The ground-state spin of V₁₁ as a polyhedron of 9 triangles and 3 pentagons

Sites 1, 3, 6…11 are V⁴⁺ (s = 1/2); sites 2, 4, 5 are V³⁺ (s = 1). H = Σ J Sᵢ·Sⱼ over 21 bonds (model values, cm⁻¹):
J = 40 on 1–7, 1–9, 6–7, 6–10, 7–8, 7–9, 7–10, 8–9, 8–10, 9–10, 9–11, 10–11
J = 20 on 1–2, 2–3, 2–4, 2–5, 3–4, 3–5, 4–5, 4–11, 5–6
Without diagonalizing, which total spin from 0 to 7 has the least energy E(S)? M is the total Sᶻ.

Bounds are rounded outwards (lower ones down, upper ones up) unless marked “about”. Differences and the percentage come from the printed bounds.

Lieb–Mattis fails on the loop 1–7–9–1, with its 3 antiferromagnetic bonds. A best collinear state turns 2, 4, 6, 7, 9 down and frustrates 2–4, 3–5, 6–7, 7–9, 8–10, 10–11, for an energy −240 + 2×70 = −100 and |M| = 0.

S(A) sums the spins on the sites A, and a ⊗ b → c gives the sizes of two spins and of their sum. In a coupled state Sᵢ acts as gᵢS(A) (projection theorem), with g = 1 at first. Joining A to B adds the energy K times the product S(A)·S(B), where K = Σ J gᵢgⱼ over the bonds between them:
  Align S(1,6) to 1: g = 1/2.
  Align S(2,5) to 2: g = 1/2, inner bonds 20×1 = 20.
  Align S(3,4) to 3/2: g = 1/3 for s = 1/2 and 2/3 for s = 1, inner bonds 20×0.5 = 10.
  Align S(8,11) to 1: g = 1/2.
  Align S(9,10) to 1: g = 1/2, inner bonds 40×0.25 = 10.
  S(2,5) with S(3,4), 2 ⊗ 3/2 → 1/2: product (0.75 − 6 − 3.75)/2 = −4.5, K = 2×20×(1/3)×(1/2) + 2×20×(1/2)×(2/3) = 20, energy −90; g scales by (6 − 4.5)/0.75 = 2 and −1.
  S(2,3,4,5) with S₇, 1/2 ⊗ 1/2 → 1: product (2 − 0.75 − 0.75)/2 = 0.25, K = 0, energy 0; g scales by 1/2 and 1/2.
  S(8,11) with S(9,10), 1 ⊗ 1 → 0: product (0 − 2 − 2)/2 = −2, K = 4×40×(1/2)×(1/2) = 40, energy −80.
  S(1,6) with S(2,3,4,5,7), 1 ⊗ 1 → 0: product (0 − 2 − 2)/2 = −2, K = 2×20×(1/2)×(1/2) + 2×40×(1/2)×(1/2) = 30, energy −60.
So min E ≤ 20 + 2×10 − 90 − 80 − 60 = −190, with S = 0. A matrix-product state certifies E(0) ≤ −203.47. Any sector with a lower bound above that is out.

Split H − 50.5M into solvable pieces, whose minima add up to a lower bound. M′ is a piece's own M:
  14 S₁·S₂ − 20.5M′ is least at 1/2 ⊗ 1 → 1/2: 14×(−1) − 20.5×(1/2) = −24.25; likewise S₄·S₁₁ and S₅·S₆
  6 S₁·S(2,7,9) is least at 1/2 ⊗ 2 → 3/2: 6×(−1.5) = −9; likewise S₆·S(5,7,10) and S₁₁·S(4,9,10)
  7 S₇·S(1,6) − 10.5M′ is least at 1/2 ⊗ 1 → 1/2: 7×(−1) − 10.5×(1/2) = −12.25; likewise S₉·S(1,11) and S₁₀·S(6,11)
  9 S(1,7,9)² is least at spin 1/2: 9×0.75 = 6.75; likewise S(6,7,10)² and S(9,10,11)²
  10 S(2,3,4,5)² − 30M′ is least at spin 1/2: 10×0.75 − 30×(1/2) = −7.5
  11 S(7,8,9,10)² − 22M′ is least at spin 0: 11×0 − 22×0 = 0
  9 S(1,8)·S(7,9) − 9M′ is least at 1 ⊗ 1 → 0: 9×(−2) − 9×0 = −18; likewise S(6,8)·S(7,10) and S(8,11)·S(9,10)
Bonds in several pieces get their full J: 14 + 6 = 20 on 1–2; 18 + 9 + 7 + 6 = 40 on 1–7; 22 + 2×9 = 40 on 7–8; 22 + 18 = 40 on 7–9 (and bonds equivalent by symmetry). The pieces' fields total 20.5 + 2×10.5 + 9 = 50.5 on 1, 6, 11; 30 + 20.5 = 50.5 on 2, 4, 5; 30 on 3; 22 + 10.5 + 2×9 = 50.5 on 7, 9, 10; 22 + 3×9 = 49 on 8. The field missing on single spins costs at most 20.5×(1/2) + 1.5×(1/2) = 11. Subtract the squares' s(s+1) terms, 161.25. The sum is −3×24.25 − 3×9 − 3×12.25 + 3×6.75 − 7.5 − 3×18 − 11 − 161.25 = −350, so at M = S, E(S) ≥ −350 + 50.5S. That reaches −203.47 at S ≈ 2.90, and excludes S ≥ 3.

A moment bound minimizes ⟨H⟩ requiring only ⟨O†O⟩ ≥ 0 for spin polynomials O of a given degree (at degree 3, scalars and vectors on connected sites), and that S² acts as S(S+1) in the moments used. Optimality adds two facts about a sector's lowest state: ⟨[H, Sᵢ·Sⱼ×Sₖ]⟩ = 0, and ⟨[O, [H, O]]⟩ ≥ 0 for O = Σ c Sᵢ·Sⱼ. Certified bounds on E(S) (costs are for S = 0), with a dash where one wasn't run:
S | multiplets | degree 1 (16 moments, <0.1 s) ≥ | degree 2 (236, 0.2 s) ≥ | + optimality (236, 0.4 s) ≥ | + degree 3 (1150, 3 s) ≥ | trial ≤
0 | 145 | −305.01 | −211.26 | −209.81 | −205.06 | −203.47
1 | 352 | −304.35 | −201.11 | −199.34 | −194.62 | −191.26
2 | 381 | −283.03 | −173.27 | – | – | –
3 | 273 | −245.56 | −128.04 | – | – | –
The spins not listed are already excluded.

Degree 1 removes none; degree 2 removes S = 1 and 2. E(0) is enclosed to 1.59 cm⁻¹ (0.78% of 203.47). So the ground state has S = 0, as the collinear state suggests. The lowest level of another spin lies between −194.62 + 203.47 = 8.85 and −191.26 + 205.06 = 13.8 cm⁻¹ higher. In H − hM, no higher spin crosses before h = 8.85 cm⁻¹, about 9.5 T at g = 2 (0.9337 cm⁻¹ per tesla).

Uncertified, symmetrized ⟨Sᵢ·Sⱼ⟩ at S = 0 in the last relaxation (trial state in brackets), for one bond of each symmetry class: −0.58 (−0.55) on 1–2, −0.32 (−0.33) on 1–7, −0.32 (−0.33) on 2–3, −0.65 (−0.65) on 2–4, −0.34 (−0.34) on 7–8, 0.06 (0.06) on 7–9.